Bound states of a tree with six attractive vertices and four leads

The wires are BC, BD, EF, FG, GH, GJ, HI, JL, JM of length 1; AB, BE, JK, MN of length 2. Half-infinite leads start at B, C, J and K. A continuous ψ has the energy ∫ψ′² + Σαψ(vertex)², with α = −1 at B and E; α = −1/2 at D, F, M and N; α = 0 at A, G and J; α = 1 at H; α = 2 at C and L; α = 3 at I and K. Count the levels λ = −κ² below the continuum, and bound them.

Bounds on λ and κ are rounded outwards (lower ones down, upper ones up), and for the supersolution κ coth κℓ is rounded down and κ/sinh κℓ up. Percentages and factors come from the printed bounds, and are rounded up.

For given vertex values, named after the vertices, the least energy is approached with ψ linear on the wires and nearly constant on the leads:

A²/2 + 2B² + 3C² + D²/2 + E²/2 + 3F²/2 + 3G² + 3H² + 4I² + 7J²/2 + 7K²/2 + 3L² + M² − AB − 2BC − 2BD − BE − 2EF − 2FG − 2GH − 2GJ − 2HI − JK − 2JL − 2JM − MN
= (1/2)(A − B)² + 3(C − B/3)² + (1/2)(D − 2B)² − (5/6)(B + 3E/5)² + (4/5)(E − 5F/4)² + (1/4)(F − 4G)² + 4(I − H/4)² + (11/4)(H − 4G/11)² − (15/11)(G + 11J/15)² + (7/2)(K − J/7)² + 3(L − J/3)² + (134/35)(J − 35M/134)² + (99/134)(M − 67N/99)² − (67/198)N².

With three negative squares, there are exactly three negative levels.

Cutting every wire at its midpoint lowers all levels, and forcing ψ = 0 at a vertex's neighbours raises the lowest. Either way, each attractive vertex is left at the centre of a star, whose κ solves one equation.

vertex | cut star | pinned star
B | κ[1 + 2 tanh(κ/2) + 2 tanh(κ)] = 1, κ ≤ 0.442 | unbound: Σ1/ℓ = 3 ≥ 1
D | κ[tanh(κ/2)] = 1/2, κ ≤ 1.044 | unbound: Σ1/ℓ = 1 ≥ 1/2
E | κ[tanh(κ/2) + tanh(κ)] = 1, κ ≤ 0.888 | unbound: Σ1/ℓ = 3/2 ≥ 1
F | κ[2 tanh(κ/2)] = 1/2, κ ≤ 0.723 | unbound: Σ1/ℓ = 2 ≥ 1/2
M | κ[tanh(κ/2) + tanh(κ)] = 1/2, κ ≤ 0.602 | unbound: Σ1/ℓ = 3/2 ≥ 1/2
N | κ[tanh(κ)] = 1/2, κ ≤ 0.772 | unbound: Σ1/ℓ = 1/2 ≥ 1/2

So λ₁ ≥ −1.09. No pinned star binds, though the network does.

For given vertex values, the least energy plus κ²∫ψ² is a quadratic form. Its matrix Q has the diagonal α + κ×(leads) + Σκ coth κℓ and the off-diagonals −κ/sinh κℓ. At κ = 0.57, (κ coth κℓ, κ/sinh κℓ) is (1.106, 0.948) for ℓ = 1; (0.699, 0.407) for ℓ = 2. Rounded down and applied to (21, 36, 10, 57, 103, 72, 27, 9, 3, 12, 2, 4, 25, 52), Q gives

A: 0.699×21 − 0.407×36 = 0.027
B: 3.180×36 − 0.407×(21 + 103) − 0.948×(10 + 57) = 0.496
C: 3.676×10 − 0.948×36 = 2.632
D: 0.606×57 − 0.948×36 = 0.414
E: 0.805×103 − 0.407×36 − 0.948×72 = 0.007
F: 1.712×72 − 0.948×(103 + 27) = 0.024
G: 3.318×27 − 0.948×(72 + 9 + 12) = 1.422
H: 3.212×9 − 0.948×(27 + 3) = 0.468
I: 4.106×3 − 0.948×9 = 3.786
J: 4.587×12 − 0.948×(27 + 4 + 25) − 0.407×2 = 1.142
K: 4.269×2 − 0.407×12 = 3.654
L: 3.106×4 − 0.948×12 = 1.048
M: 1.305×25 − 0.948×12 − 0.407×52 = 0.085
N: 0.199×52 − 0.407×25 = 0.173

Such a positive vector with no negative row (a supersolution) makes Q positive semidefinite, so λ₁ ≥ −0.3249. In general Q has one negative pivot for each level below −κ². Take the pivots from A to N.

At κ = 0.565 they are 0.697, 2.93, 3.36, 0.269, 0.662, 0.348, 0.727, 1.97, 3.65, 2.46, 4.19, 2.73, 0.879, 0.0077, and at 0.564 the negative one is N's −0.0045, so −0.3193 ≤ λ₁ ≤ −0.3180.
At κ = 0.521 they are 0.669, 2.77, 3.28, 0.226, 0.576, 0.090, −6.87, 3.31, 3.81, 4.58, 4.15, 2.89, 1.04, 6.2×10⁻⁵, and at 0.52 the negative ones are G's −7.7 and N's −0.0011, so −0.2715 ≤ λ₂ ≤ −0.2704.
At κ = 0.124 they are 0.510, 1.67, 2.54, −0.228, 0.915, 0.423, 0.662, 1.51, 3.35, 0.358, 2.95, −0.424, 25.3, 0.00053, and at 0.123 the negative ones are D's −0.23, L's −4.2 and N's −0.030, so −0.01538 ≤ λ₃ ≤ −0.01512.

Against those upper bounds, κ² of the deepest cut stars overstates the binding energies by at most a factor of 3.5, a factor of 3.0 and a factor of 40, and the supersolution, with κ set just above the numerical ground state's, overstates the first by at most 2.2%.

With R the inverse of the zero-energy form's matrix, changing one α by −1/Rᵥᵥ makes that form singular, and a level passes through zero.

vertex | α | Rᵥᵥ | the count becomes
A | 0 | −123/67 | 2 for α ≥ 67/123 ≈ 0.545
B | −1 | −257/67 | 2 for α ≥ −190/257 ≈ −0.739
C | 2 | −56/603 | 2 for α ≥ 715/56 ≈ 12.8
D | −1/2 | −894/67 | 2 for α ≥ −190/447 ≈ −0.425
E | −1 | −7.322 | 2 for α ≥ about −0.863
F | −1/2 | −5.486 | 2 for α ≥ about −0.318
G | 0 | −0.5929 | 2 for α ≥ about 1.69
H | 1 | 172/603 | 4 for α < −431/172 ≈ −2.51
I | 3 | 323/1206 | 4 for α < −237/323 ≈ −0.734
J | 0 | 35/134 | 4 for α < −134/35 ≈ −3.83
K | 3 | 39/134 | 4 for α < −17/39 ≈ −0.436
L | 2 | 437/1206 | 4 for α < −332/437 ≈ −0.760
M | −1/2 | 0 | 3 for every α
N | −1/2 | −198/67 | 2 for α ≥ −16/99 ≈ −0.162